CO¹³⁺ at a bond length of 0.8: a lower bound from the local energy, built term by term

An electron moves around two fixed nuclei on the z axis: A, of charge 8, at z = −0.4, and B, of charge 6, at z = 0.4. Its distances are a from A and b from B. E is the ground-state energy. In atomic units, without the constant Coulomb energy between A and B,
  H = −∇²/2 + V, with V = −8/a − 6/b.
A large variational calculation gives E ≈ −39.5650 (computed), and the continuum starts at 0. The task is to prove a lower bound without a basis set.

The configurations are |a − b| ≤ 0.8 ≤ a + b. Let c = (a² + b² − 0.64)/(2ab), the cosine of the angle between the directions to A and B. The lowest state is unique and has no nodes, so it is a function of a and b. With Δ = ∇²,
  |∇a|² = 1, |∇b|² = 1, ∇a·∇b = c, Δa = 2/a, Δb = 2/b.

The local energy of φ = exp(−S) is
  W = Hφ/φ = V + ΔS/2 − |∇S|²/2.
For any state ψ of this form, integration by parts gives ⟨ψ|H − W|ψ⟩ = ∫|∇ψ − ψ∇φ/φ|²/2 ≥ 0, so E ≥ inf W (Barta's inequality). Here S must be finite inside the region. It may have cusps, but no kink across a surface, which would add a delta function to W. W is concave in the coefficients of S, so optimizing them is a convex problem with one constraint for each configuration, and only a few constraints are active. Adding a multiple of f to S changes W at the rate Δf/2 − ∇S·∇f. It can raise the best bound by at most its coefficient times the sum of these rates, weighted by the active constraints' Lagrange multipliers. Limits are for ε → 0⁺. Where W diverges, the constraint is that its leading coefficient is not negative, and the rates are those of that coefficient. The rates use the printed coefficients. Multipliers and optimized values are only computed. The multipliers add up to 1, apart from those where W diverges, and negligible ones are left out. “Proved” means that W ≥ the bound, with its denominators cleared, was verified rigorously for all configurations by Bernstein subdivision. Proved bounds are rounded down, and the gaps and their percentages come from the bounds and E as printed.

Start with S = αa + βb, for which
  W = (α − 8)/a + (β − 6)/b − α²/2 − β²/2 − αβc.
With β = 6 and α = 8, E ≥ −98 is proved, which leaves a gap of 58 to the computed E.
At the optimum, the active constraints are:
  (1) a = 0.2, b = 1 (on the axis, on the side of A): W = −α²/2 − αβ − β²/2 + 5α + β − 46, multiplier 1
  (2) a = 0.8 + ε, b = ε (at B): εW → β − 6, multiplier 13
  (3) a = ε, b = 0.8 + ε (at A): εW → α − 8, multiplier 9
Constraint (1) lies on a = b − 0.8, where
  W = (β − 6)/b − (α + β)²/2 + 5(α − 8)/(5b − 4).

Each new term comes from a scan of simple ones, with constants sized from the variational wave function. Every candidate in turn is added, with all the coefficients roughly optimized, and one is picked by how much of the gap it closes, with a penalty for a long Δf. The other candidates shown are sampled afterwards, favouring those that gain, but leaving out any that beat it or nearly tie. Pairs of the candidates shown are tried too, though some may be skipped. A pair is kept only if it looks clearly better than those tried that include the term picked and have no tiny coefficient. The search also tries dropping a term that it added earlier, or changing any constant in it. These tries are reported only when they are adopted.

Round 1. About 45 candidates are tried for a term γf, including these:
  f = ab/(0.3 + a + b), Δf = 2a/(b(0.3 + a + b)) + 2b/(a(0.3 + a + b)) + 2c/(0.3 + a + b) − 2a(2 + c)/(0.3 + a + b)² − 2b(2 + c)/(0.3 + a + b)² + 4ab(1 + c)/(0.3 + a + b)³.
  f = ln(1.3 − a + b), Δf = −2/(a(1.3 − a + b)) + 2/(b(1.3 − a + b)) + 2(c − 1)/(1.3 − a + b)².
  f = (a − b)²/(1 + (a − b)²), Δf = 2(16 − 123a² + 246ab − 123b² + 25a⁴ − 100a³b + 150a²b² − 100ab³ + 25b⁴)/(25ab(1 + a² − 2ab + b²)³).
  f = ln(a + b), Δf = 2/(a(a + b)) + 2/(b(a + b)) − 2(1 + c)/(a + b)².
One more from the sample is left out, because its weighted sum of rates is unreliable.
With all the coefficients optimized again:
  f | rates at (1), (2), (3) | weighted sum | best γ | bound
  ab/(0.3 + a + b) | −5.9, 0.73, 0.73 | 10 | 9.4 | −45
  ln(1.3 − a + b) | −1.9, 2, −0.48 | 20 | 5.4 | −41
  (a − b)²/(1 + (a − b)²) | −2.4, −0.59, −0.59 | −15 | −4.6 | −43
  ln(a + b) | −19.7, 1.25, 1.25 | 7.8 | no gain (meaning under about 1% of what is left to gain)
Keep ln(1.3 − a + b), so that S = αa + βb + γ ln(1.3 − a + b).
With γ = 5.5, β = −2.37 and α = 10.7, E ≥ −40.76 is proved, which leaves a gap of 1.2.
At the optimum, the active constraints are:
  (1) a = 0.793, b = 0.134 (on the side of B): multiplier 0.59
  (2) a = 0.103, b = 0.827 (on the side of A): multiplier 0.41

Round 2. About 35 candidates are tried for a term δf, including these:
  f = (a − b)²/(0.5 + (a − b)²), Δf = 4(16 − 171a² + 342ab − 171b² + 50a⁴ − 200a³b + 300a²b² − 200ab³ + 50b⁴)/(25ab(1 + 2a² − 4ab + 2b²)³).
  f = (a − b)⁶, Δf = 12(a − b)⁵/a − 12(a − b)⁵/b + 60(1 − c)(a − b)⁴.
  f = ab/(a + b), Δf = 2a/(b(a + b)) + 2b/(a(a + b)) + 2c/(a + b) − 2a(2 + c)/(a + b)² − 2b(2 + c)/(a + b)² + 4ab(1 + c)/(a + b)³.
  f = (a − b)²/(0.1 + (a − b)²), Δf = 4(16 − 555a² + 1110ab − 555b² + 250a⁴ − 1000a³b + 1500a²b² − 1000ab³ + 250b⁴)/(5ab(1 + 10a² − 20ab + 10b²)³).
  f = ln(a² + b²), Δf = 12/(a² + b²) − 4a²/(a² + b²)² − 4b²/(a² + b²)² − 8abc/(a² + b²)².
  f = ln(a + b).
With all the coefficients optimized again:
  f | rates at (1), (2) | weighted sum | best δ | bound
  (a − b)²/(0.5 + (a − b)²) | −2.6, −3.0 | −2.8 | −0.50 | −39.92
  (a − b)⁶ | 3.8, 1.7 | 2.9 | 0.031 | −40.68
  ab/(a + b) | 0.041, 0.46 | 0.21 | no gain
  (a − b)²/(0.1 + (a − b)²) | −2.6, −2.1 | −2.4 | −0.18 | −40.37
  ln(a² + b²) | −2.1, −3.8 | −2.8 | −0.21 | −40.42
  ln(a + b) | −1.1, −1.6 | −1.3 | −0.16 | −40.53
Keep (a − b)²/(0.5 + (a − b)²), so that S = αa + βb + γ ln(1.3 − a + b) + δ(a − b)²/(0.5 + (a − b)²).
With δ = −0.5, γ = 4.2, β = −1.52 and α = 9.73, E ≥ −39.93 is proved, which leaves a gap of 0.37.
At the optimum, the active constraints are:
  (1) a = 0.098, b = 0.833 (on the side of A): multiplier 0.63
  (2) a = 0.244, b = 0.687 (on the side of A): multiplier 0.36
  (3) a = 0.81, b = 0.12 (on the side of B): multiplier 0.01

Round 3. About 30 candidates are tried for a term ηf, including these:
  f = ln(a + b).
  f = ab/(a + b).
  f = ln(1 + a − b), Δf = 2/(a(1 + a − b)) − 2/(b(1 + a − b)) + 2(c − 1)/(1 + a − b)².
  f = ln(0.85 + a − b), Δf = 2/(a(0.85 + a − b)) − 2/(b(0.85 + a − b)) + 2(c − 1)/(0.85 + a − b)².
  f = a/(a + b), Δf = 2/(a(a + b)) − 2(2 + c)/(a + b)² − 2a/(b(a + b)²) + 4a(1 + c)/(a + b)³.
With all the coefficients optimized again:
  f | rates at (1), (2), (3) | weighted sum | best η | bound
  ln(a + b) | −1.6, −0.78, −1.3 | −1.3 | −0.17 | −39.71
  ab/(a + b) | 0.88, −2.5, 0.85 | −0.34 | −0.17 | −39.88
  ln(1 + a − b) | 7.3, −17, −2.9 | −1.6 | −0.0029 | −39.91
  ln(0.85 + a − b) | −9.4, −25, −3.2 | −15 | no gain
  a/(a + b) | 1.0, −4.2, −1.4 | −0.90 | −0.11 | −39.86
Keep ln(a + b), so that S = αa + βb + γ ln(1.3 − a + b) + δ(a − b)²/(0.5 + (a − b)²) + η ln(a + b).
With η = −0.17, δ = −0.5, γ = 4.2, β = −1.318 and α = 9.909, E ≥ −39.716 is proved, which leaves a gap of 0.15.
At the optimum, the active constraints are:
  (1) a = 0.293, b = 0.737 (on the side of A): multiplier 0.47
  (2) a = 0.149, b = 0.884 (on the side of A): multiplier 0.39
  (3) a = 0.0325, b = 0.7675 (between A and B, on the side of A): multiplier 0.12
  (4) a = 0.86, b = 0.17 (on the side of B): multiplier 0.02

Round 4. About 25 candidates are tried for a term ζf, including these:
  f = (a − b)⁶.
  f = (a − b)²/(0.1 + (a − b)²).
  f = ln(1 + a − b).
  f = (a − b)⁴, Δf = 8(a − b)³/a − 8(a − b)³/b + 24(1 − c)(a − b)².
  f = ln(0.05 + a²), Δf = 6/(0.05 + a²) − 4a²/(0.05 + a²)².
  f = ln(0.02 + a²), Δf = 6/(0.02 + a²) − 4a²/(0.02 + a²)².
With all the coefficients optimized again:
  f | rates at (1), (2), (3), (4) | weighted sum | best ζ | bound
  (a − b)⁶ | 1.8, −0.074, −0.39, 1.1 | 0.79 | 0.0046 | −39.708
  (a − b)²/(0.1 + (a − b)²) | 1.6, −1.4, −7.3, −2.0 | −0.71 | −0.068 | −39.675
  ln(1 + a − b) | −13, 4.5, 24, −1.9 | −1.5 | −0.0027 | −39.706
  (a − b)⁴ | 4.3, −1.7, −9.1, −0.59 | 0.25 | no gain
  ln(0.05 + a²) | −21, −0.69, 48, −9.5 | −4.6 | no gain
  ln(0.02 + a²) | −30.1, −11.5, 114, −10.0 | −5.2 | no gain
Keep (a − b)²/(0.1 + (a − b)²), so that S = αa + βb + γ ln(1.3 − a + b) + δ(a − b)²/(0.5 + (a − b)²) + η ln(a + b) + ζ(a − b)²/(0.1 + (a − b)²).
With ζ = −0.068, η = −0.17, δ = −0.45, γ = 4.22, β = −1.345 and α = 9.931, E ≥ −39.68 is proved, which leaves a gap of 0.12.

So far, S = 9.931a − 1.345b + 4.22 ln(1.3 − a + b) − 0.45(a − b)²/(0.5 + (a − b)²) − 0.17 ln(a + b) − 0.068(a − b)²/(0.1 + (a − b)²)
gives E ≥ −39.68. The gap is 0.20% of the first one, and 0.29% of the binding energy. Optimized, all the terms give −39.675, and leaving out one that was added earlier would give:
  without ln(1.3 − a + b): −47.8
  without (a − b)²/(0.5 + (a − b)²): −40.16
  without ln(a + b): −39.88

The search went further. Those steps are left out, as each gained little or was not proved, but they did lead to a better bound. The best one proved is E ≥ −39.66, which leaves a gap of 0.095, and comes from
  S = 10.09a − 1.5067b + 4.41 ln(1.3 − a + b) − 0.393(a − b)²/(0.5 + (a − b)²) − 0.17 ln(a + b) − 0.074(a − b)²/(0.1 + (a − b)²) + 0.02(a − b)⁴.